Exactly solvable pieces for the spin-1 Heisenberg model on a six-coordinated tetragonal net, J = (2/3, 1)

Spins 1 sit on an infinite six-coordinated tetragonal net. Its 3D cell has four sites (A1 to A4), and A2(0,1,1) is A2 shifted by (0,1,1) cells. Each cell's twelve bonds form two symmetry classes:
class 1, J₁ = 2/3: A1–A2, A1–A2(0,1,1), A1–A3, A1–A3(1,0,0), A2–A4, A2–A4(1,0,−1), A3–A4, A3–A4(0,1,0) (making a connected net)
class 2, J₂ = 1: A1–A1(0,0,1), A2–A2(0,0,1), A3–A3(0,0,1), A4–A4(0,0,1) (making chains)
H = Σ J Sᵢ·Sⱼ counts each bond once, with ħ = 1. Bound the ground-state energy per site, e.

Decimal bounds are rounded outwards (lower ones down, upper ones up). Gaps and percentages come from the printed numbers.

Let cₖ be the mean of ⟨S·S⟩ over class k. The classes have 2 and 1 bonds per site, so e = (4/3)c₁ + c₂. An operator inequality on a small piece, averaged over its symmetry copies, constrains c₁ and c₂ in any state. Minimizing e under such constraints gives a lower bound. A piece's sites are numbered as listed, and a sum of spins shares its letter with its quantum number.

Single bonds allow −2 ≤ c₁, c₂ ≤ 1, so e ≥ −14/3, with the optimum c = (−2, −2).

Stars.
(a) On the four-arm star {A1, A2, A3, A1(0,0,1), A1(0,0,−1)}, K = S₂+S₃+S₄+S₅ and T = S₁+K give S₁·K = (1/2)T(T+1) − (1/2)K(K+1) − 1, with minimum −5 at (K, T) = (4, 3) (next −4 at (3, 2), then −3 at (2, 1)). Its bonds 1–2, 1–3 (class 1) and 1–4, 1–5 (class 2) give 2c₁ + 2c₂ ≥ −5, which the last optimum's −8 violates.
(b) On the six-arm star {A1, A2, A3, A1(0,0,1), A1(0,0,−1), A3(1,0,0), A2(0,1,1)}, K = S₂+…+S₇ and T = S₁+K give S₁·K = (1/2)T(T+1) − (1/2)K(K+1) − 1, with minimum −7 at (K, T) = (6, 5) (next −6 at (5, 4), then −5 at (4, 3)). Its bonds 1–2, 1–3, 1–6, 1–7 (class 1) and 1–4, 1–5 (class 2) give 4c₁ + 2c₂ ≥ −7, which the last optimum's −12 violates.
By (a) and (b), e = (1/3)(2c₁ + 2c₂) + (1/6)(4c₁ + 2c₂) ≥ −5/3 − 7/6 = −17/6, now at c = (−1, −3/2).

Complete multipartite pieces.
(c) On the square {A1, A4, A2, A3} (opposite corners first), K = S₁+S₂, L = S₃+S₄ and T = K+L give K·L = (1/2)T(T+1) − (1/2)L(L+1) − (1/2)K(K+1), with minimum −6 at (K, L, T) = (2, 2, 0) (next −5 at (2, 2, 1)). Its four bonds of class 1 give 4c₁ ≥ −6, which the last optimum's −4 satisfies.
They gain nothing, as c = (−1, −3/2) still satisfies both inequalities kept for these pieces. The other is 2c₁ + 2c₂ ≥ −6, from equal weights on the square {A1, A2(0,1,0), A1(0,0,−1), A2(0,1,1)} (opposite corners first).

Trial states give upper bounds.
Point the spins in a plane, with A1 at 0°, A2 at 135°, A3 at 140°, A4 at 0°, and turn them by 80°, 280° and 165° per cell along the three axes. Then c₁ = (1/4)cos 135° + (3/4)cos 140° and c₂ = cos 165°, so e ≤ −1.9676.
Put A3 down and A1, A2 and A4 up, reversing with each step along the third axis. Then 6 of 8 and 4 of 4 bonds are antiparallel, so c = (−1/2, −1) and e ≤ −5/3 < −1.6666.
On each antiparallel bond, with i up and j down, now apply exp(−2iθ SˣᵢSʸⱼ), and write s = sin θ, u = cos θ. These gates commute, and a partner of spin S shortens a site's mean spin by u^(2S). Summing 2S over a site's partners gives m = 10 (A1, A4), 8 (A2) and 12 (A3). With g = uᵐ⁻¹, a gated bond's ⟨S·S⟩ is multiplied by gᵢgⱼ + s(gᵢ + gⱼ), and any other's by u^(2S) for each partner that its ends don't share:
  c₁ = −(1/4)u¹⁶ + (1/4)u¹⁸ − (1/2)u²⁰ − (1/4)su⁷ − (3/4)su⁹ − (1/2)su¹¹
  c₂ = −(1/4)u¹⁴ − (1/2)u¹⁸ − (1/4)u²² − (1/2)su⁷ − su⁹ − (1/2)su¹¹
At s = 0.12, c ≈ (−0.60392, −1.10265) and e ≤ −1.9078.

Each row keeps the pieces above it, except in the last column. Gaps run from the exact fractions above to the −1.9676 of the coplanar state, relative to its magnitude.
pieces added | inequalities kept for these pieces (the strongest for each left side) | e ≥ | gap | e ≥ from these and single bonds
single bonds | 4 | −4.6667 | 137% | −4.6667
stars | 6 | −2.8334 | 44% | −2.8334
complete multipartite pieces | 2 | −2.8334 | 44% | −3.5000
The last column also rests on:
  for complete multipartite pieces, e = (1/12)(4c₁) + (1/2)(2c₁ + 2c₂) ≥ −1/2 − 3 = −7/2
Of the inequalities kept in all rows together, four aren't printed above, as no bound in the table needs them.

So −2.8334 ≤ e ≤ −1.9676. The coplanar state, with c ≈ (−0.7513, −0.9659), leaves slack 1.5656 in (a) and 2.0630 in (b). Multiplied by 1/3 and 1/6, that is 60% and 40% of the gap of 0.8658. With e ≤ −1.9676, single bonds and the lettered inequalities force −1.500 ≤ c₁ ≤ 0.025; c₂ ≤ 0.033.

Varying J₁ alone also uses:
  2c₂ ≥ −3, from equal weights on the two-arm star {A1, A1(0,0,1), A1(0,0,−1)}
  4c₁ ≥ −5, from equal weights on the four-arm star {A1, A2, A3, A3(1,0,0), A2(0,1,1)}
The bound is then a broken line:
J₁ | optimal c | e ≥
0 to 1 | (−1, −3/2) | −3/2 − 2J₁
1 to 2 | (−5/4, −1) | −1 − (5/2)J₁